Heat-bath dynamics of the paths of a 4-state Markov chain

A doubly infinite sequence of the letters a, b, c, d is a stationary Markov chain, whose transition matrix is [[3,2,1,0], [3,2,1,0], [1,3,0,2], [1,2,1,2]]/6. At rate 1 each site is redrawn given all the others. Bound the generator's gap Δ in equilibrium.

All bounds are rounded outwards (lower ones down, upper ones up). The percentage width comes from the printed bounds, as does the percentage after “at least”, which is rounded down.

Minus the generator is H = Σhᵢ, with projectors hᵢ = 1 − (conditional average over site i). In each context, with a dot for that site, the odds of a:b:c:d are
9:6:1:0 in a·a b·a
6:4:3:0 in a·b b·b
3:2:0:0 in a·c b·c
3:9:0:2 in c·a
1:3:0:2 in c·b c·c
3:6:1:2 in d·a
2:4:3:4 in d·b
1:2:0:2 in d·c
0:0:1:2 in d·d
Elsewhere its value is forced.
The moves connect all fillings of 4 or more sites, so only constants are invariant.

Path coupling gives Δ ≥ κ if a one-site difference between two copies always heals faster, by κ, than it spreads. The same update rule extends to forbidden configurations, so the copies may pass through those. The difference heals at rate 1, and spreads at the total variation by which it shifts a neighbour's law. When the site beyond is a, b, c, d, that is:
difference | left | right | worst total
a/b | 35/208, 35/208, 4/21, 15/52 | 0, 0, 0, 0 | 15/52
a/c | 1/16, 1/16, 4/21, 7/30 | 23/56, 41/78, 13/30, 1 | 37/30
a/d | 15/16, 15/16, 6/7, 3/4 | 5/16, 4/13, 2/5, 2/3 | 77/48
b/c | 3/13, 3/13, 0, 3/13 | 23/56, 41/78, 13/30, 1 | 16/13
b/d | 10/13, 10/13, 2/3, 6/13 | 5/16, 4/13, 2/5, 2/3 | 56/39
c/d | 1, 1, 2/3, 3/5 | 1/7, 3/13, 1/10, 1/3 | 4/3
So κ = 1 − 77/48 = −29/48, which fails.

H² is H plus anticommutators, and only nearby ones can be negative. They obey {hᵢ,hⱼ} ≥ −c(hᵢ + hⱼ), with c the largest canonical correlation below 1 between the two sites, given the rest. The leading cases, one for each nonzero value:
context | joint weights | c²
a··a | [[27,18,3,0], [18,12,2,0], [3,9,0,2], [0,0,0,0]] | 0.183
a··b | [[18,12,9,0], [12,8,6,0], [2,6,0,4], [0,0,0,0]] | 0.359
a··c | [[9,6,0,0], [6,4,0,0], [1,3,0,2], [0,0,0,0]] | 137/416
c··a | [[9,6,1,0], [27,18,3,0], [0,0,0,0], [6,12,2,4]] | 43/252
c··b | [[6,4,3,0], [18,12,9,0], [0,0,0,0], [4,8,6,8]] | 24/91
c··c | [[3,2,0,0], [9,6,0,0], [0,0,0,0], [2,4,0,4]] | 12/35
c··d | [[0,0,1,0], [0,0,3,0], [0,0,0,0], [0,0,2,4]] | 4/9
d··b | [[6,4,3,0], [12,8,6,0], [2,6,0,4], [4,8,6,8]] | 87880x² − 25025x + 824 = 0, x = 0.247
d··c | [[3,2,0,0], [6,4,0,0], [1,3,0,2], [2,4,0,4]] | 2600x² − 775x + 4 = 0, x = 0.293
d··d | [[0,0,1,0], [0,0,2,0], [0,0,0,2], [0,0,2,4]] | 23/45
So c ≤ 0.715: H² ≥ (1 − 2c)H has coefficient −0.43 and fails.

The transfer matrix on a, b, c, d is [[3,2,1,0], [3,2,1,0], [1,3,0,2], [1,2,1,2]]/6. From (6x + 1)x(3x − 1)(x − 1) = 0 its top eigenvalue is 1, with left vector (6, 5, 2, 1) and right (1, 1, 1, 1). So P(aa) = 3/14, P(ab) = 1/7, P(ac) = 1/14, P(ba) = 5/28, P(bb) = 5/42, P(bc) = 5/84, P(ca) = 1/42, P(cb) = 1/14, P(cd) = 1/21, P(da) = 1/84, P(db) = 1/42, P(dc) = 1/84, P(dd) = 1/42.

Upper bounds. A test function Σₓe^(ikx)uₓ gives Δ ≤ f/S, its Dirichlet form over its variance, per site. Below, [w] is 1 where the string w occurs and 0 elsewhere. For u = [d] at k = 0, f sums probability × rate × |change|² over one direction of each move that contributes: c(d→a)a 1/126 × 3/14 × 1; c(d→a)b 1/63 × 1/6 × 1; c(d→a)c 1/126 × 1/6 × 1; c(d→b)a 1/126 × 9/14 × 1; c(d→b)b 1/63 × 1/2 × 1; c(d→b)c 1/126 × 1/2 × 1; d(d→a)a 1/252 × 1/4 × 1; d(d→a)b 1/126 × 2/13 × 1; d(d→a)c 1/252 × 1/5 × 1; d(d→b)a 1/252 × 1/2 × 1; d(d→b)b 1/126 × 4/13 × 1; d(d→b)c 1/252 × 2/5 × 1; d(d→c)a 1/252 × 1/12 × 1; d(d→c)b 1/126 × 3/13 × 1; d(d→c)d 1/126 × 1/3 × 1. S is the Fourier sum of the covariances at all distances. The best few distinct bounds from each length of string, with k the best multiple of π/2 or π/3 for each u:
u | mean | covariance at distance 0, 1, … | k | S | f | Δ ≤
[c] | 1/7 | 6/49, −1/49, 1/294 | π | 6/35 | 0.07987 | 0.466
[d] | 1/14 | 13/196, 11/588, 1/147 | 0 | 85/686 | 0.0365 | 0.295
[a] − [d] | 5/14 | 73/196, 29/294, 4/147 | 0 | 897/1372 | 0.265 | 0.406
[c] − [d] | 1/14 | 41/196, −2/49, 17/3528 | π | 17/56 | 0.126 | 0.416
[cd] | 1/21 | 20/441, −1/441, 1/2646 | π | 16/315 | 67/2646 | 335/672
[dd] | 1/42 | 41/1764, 13/1764, 11/5292 | 0 | 137/3087 | 713/32760 | 0.491
Optimizing u on 2, 3, 4, 5 sites (9, 28, 87, 271 parameters, 0.2 s) gives Δ ≤ 0.248, 0.222, 0.210, 0.206 at k = 0, π, π, π.

Lower bounds. Let εₘ be the least nonzero level of m consecutive terms with the worst fixed boundary. Terms more than 1 apart commute, so their products are ≥ 0, and ‖h‖ ≤ 1. Squaring the block and adding its translates, as Knabe did, then gives Δ ≥ (mεₘ − 1)/(m − 1), which no length below makes positive. A semidefinite program also finds a γ for which H² − γH splits into positive m-term pieces and positive distant products, so Δ ≥ γ.
m | largest matrix | εₘ ≥ | that boundary | unknowns in the program | γ | seconds
2 | 13 | 0.2850 | d…d | 39 | fails (≈ −0.16) | 0.05
3 | 41 | 0.0739 | c…d | 516 | 0.0180 | 0.2
4 | 128 | 0.0108 | a…d | 5461 | 0.145 | 32
5 | 399 | 0.0144 | a…d | – | not run | 0.7

So 0.145 ≤ Δ ≤ 0.206, a width of 30% of the upper bound. The level ε₅ ≤ 0.0145, with 1, 12, 33, 38, 16% of its energy on successive terms (averaged over its degenerate states), lies at least 90% below Δ: the ends put it inside the bulk gap.